23 free fermions in a floor plan of seven rectangles

A · · · ·
B C D E F
G · · · ·

The lettered columns are 1, 1, 3, 2 and 1 wide, and the rows, from the top, 2, 3 and 3 high. Spinless fermions fill the lowest 23 levels λₙ of the continuum −∇² in their union, which has hard walls. Bound each level and the total energy. Is Weyl's two-term formula a bound?

Bounds are rounded outwards (lower ones down, upper ones up). Gaps and percentages come from the printed numbers.

With area 29, the Li–Yau bound on the sum is 2π×23²/29 ≥ 114.6. Cutting the region into rectangles, and freeing each side that isn't entirely wall, lowers every level. A rectangle's levels are π² times the sum of (half-waves/length)² along x and y:

piece | size | hard on | levels/π²
A | 1×2 | left, right, top | 1 + (1/4)² = 17/16; too high: 1 + (3/4)² = 25/16
B | 1×3 | left | (1/2)² + 0 = 1/4; (1/2)² + (1/3)² = 13/36; (1/2)² + (2/3)² = 25/36; (1/2)² + 1 = 5/4; too high: (1/2)² + (4/3)² = 73/36
CDEF | 7×3 | right, bottom, top | (1/14)² + (1/3)² = 205/1764; (3/14)² + (1/3)² = 277/1764; (5/14)² + (1/3)² = 421/1764; (1/2)² + (1/3)² = 13/36; (1/14)² + (2/3)² = 793/1764; (3/14)² + (2/3)² = 865/1764; (9/14)² + (1/3)² = 925/1764; (5/14)² + (2/3)² = 1009/1764; (1/2)² + (2/3)² = 25/36; (11/14)² + (1/3)² = 1285/1764; (9/14)² + (2/3)² = 1513/1764; (13/14)² + (1/3)² = 1717/1764; (1/14)² + 1 = 197/196; (3/14)² + 1 = 205/196; (11/14)² + (2/3)² = 1873/1764; (5/14)² + 1 = 221/196; (1/2)² + 1 = 5/4; too high: (15/14)² + (1/3)² = 2221/1764
G | 1×3 | left, right, bottom | 1 + (1/6)² = 37/36; 1 + (1/2)² = 5/4; too high: 1 + (5/6)² = 61/36

Hard partitions raise every level:

piece | size | levels/π²
A | 1×2 | 1 + (1/2)² = 5/4; too high: 1 + 1 = 2
BCDEF | 8×3 | (1/8)² + (1/3)² = 73/576; (1/4)² + (1/3)² = 25/144; (3/8)² + (1/3)² = 145/576; (1/2)² + (1/3)² = 13/36; (1/8)² + (2/3)² = 265/576; (5/8)² + (1/3)² = 289/576; (1/4)² + (2/3)² = 73/144; (3/8)² + (2/3)² = 337/576; (3/4)² + (1/3)² = 97/144; (1/2)² + (2/3)² = 25/36; (5/8)² + (2/3)² = 481/576; (7/8)² + (1/3)² = 505/576; (3/4)² + (2/3)² = 145/144; (1/8)² + 1 = 65/64; (1/4)² + 1 = 17/16; 1 + (1/3)² = 10/9; (3/8)² + 1 = 73/64; (7/8)² + (2/3)² = 697/576; (1/2)² + 1 = 5/4; (9/8)² + (1/3)² = 793/576; (5/8)² + 1 = 89/64; too high: 1 + (2/3)² = 13/9
G | 1×3 | 1 + (1/3)² = 10/9; too high: 1 + (2/3)² = 13/9

Crouzeix–Raviart levels μₙ on triangles of diameter at most h give 1/λₙ ≤ 1/μₙ + (0.1893h)² (Liu). This proves λ₂₆ ≥ 14.7, which lets the Lehmann–Goerisch method turn 25 piecewise polynomial Ritz functions into lower bounds. Level by level, there are four lower bounds and two upper ones:

n | ≥ cut | ≥ enclosing 8×8 box | ≥ Liu | ≥ Lehmann | ≤ Ritz | ≤ partitioned
1 | 1.14 | 0.30 | 1.24 | 1.24822 | 1.24823 | 1.26
2 | 1.54 | 0.77 | 1.70 | 1.70360 | 1.70361 | 1.72
3 | 2.35 | 0.77 | 2.45 | 2.46424 | 2.46425 | 2.49
4 | 2.46 | 1.23 | 3.51 | 3.53176 | 3.53177 | 3.57
5 | 3.56 | 1.54 | 4.50 | 4.52450 | 4.52451 | 4.55
6 | 3.56 | 1.54 | 4.88 | 4.90680 | 4.90681 | 4.96
7 | 4.43 | 2.00 | 4.91 | 4.94537 | 4.94539 | 5.01
8 | 4.83 | 2.00 | 5.62 | 5.66276 | 5.66278 | 5.78
9 | 5.17 | 2.62 | 6.54 | 6.58660 | 6.58661 | 6.65
10 | 5.64 | 2.62 | 6.63 | 6.68622 | 6.68624 | 6.86
11 | 6.85 | 2.77 | 7.94 | 8.01415 | 8.01419 | 8.25
12 | 6.85 | 3.08 | 8.46 | 8.54264 | 8.54267 | 8.66
13 | 7.18 | 3.08 | 9.51 | 9.60869 | 9.60875 | 9.94
14 | 8.46 | 3.85 | 9.53 | 9.67071 | 9.67081 | 10.03
15 | 9.60 | 3.85 | 9.99 | 10.11121 | 10.11124 | 10.49
16 | 9.91 | 4.00 | 10.51 | 10.63140 | 10.63143 | 10.97
17 | 10.14 | 4.00 | 10.71 | 10.83230 | 10.83235 | 10.97
18 | 10.32 | 4.47 | 10.89 | 11.01882 | 11.01888 | 11.26
19 | 10.47 | 4.47 | 11.25 | 11.38158 | 11.38166 | 11.95
20 | 10.48 | 4.93 | 11.62 | 11.75945 | 11.75956 | 12.34
21 | 11.12 | 5.24 | 12.04 | 12.19279 | 12.19292 | 12.34
22 | 12.33 | 5.24 | 12.78 | 12.93433 | 12.93463 | 13.59
23 | 12.33 | 5.70 | 13.38 | 13.56189 | 13.56234 | 13.73

Below, bracketing sums the cut and partitioned columns, and the finer Liu row and the last row sum theirs. The other rows are separate runs. Rows with a polynomial degree use Lehmann–Goerisch and Ritz, on meshes that are plain or graded towards the re-entrant corners. Liu's totals are compared with the last upper bound.

method | size | total ≥ | total ≤ | gap/upper | time
bracketing | 4 and 3 pieces | 160 | 188 | 15% | –
Liu, h = 0.56 | 766 edges | 157.9 | – | 13% | 0.2 s
Liu, h = 0.14 | 12712 edges | 180.5 | – | 1.1% | 3.4 s
degree 2 | 231 functions | no bound, as Ritz value 25 is 15.49 | 189.1 | – | 30 ms
degree 3 | 547 functions | 180.6 | 182.9 | 1.3% | 80 ms
degree 3, graded | 805 functions | 181.3 | 182.8 | 0.82% | 0.1 s
degree 5, graded | 3041 functions | 182.5200 | 182.5217 | 0.00093% | 0.3 s

With perimeter 32, Weyl's (29λ − 32√λ)/(4π) = n − 1/2 gives 1.62, 2.34, 2.99, 3.61, 4.22, 4.80, 5.37, 5.94, 6.50, 7.05, 7.59, 8.13, 8.66, 9.20, 9.72, 10.2, 10.8, 11.3, 11.8, 12.3, 12.8, 13.3, 13.9. It is over 0.6% too high for n = 1, 2, 3, 4, 7, 8, 10, 18, 19, 20, 21, 22 and 23 and over 0.6% too low for n = 5, 6, 9, 11, 12, 13, 14, 15 and 16, so it bounds the levels from neither side. Its total is 184.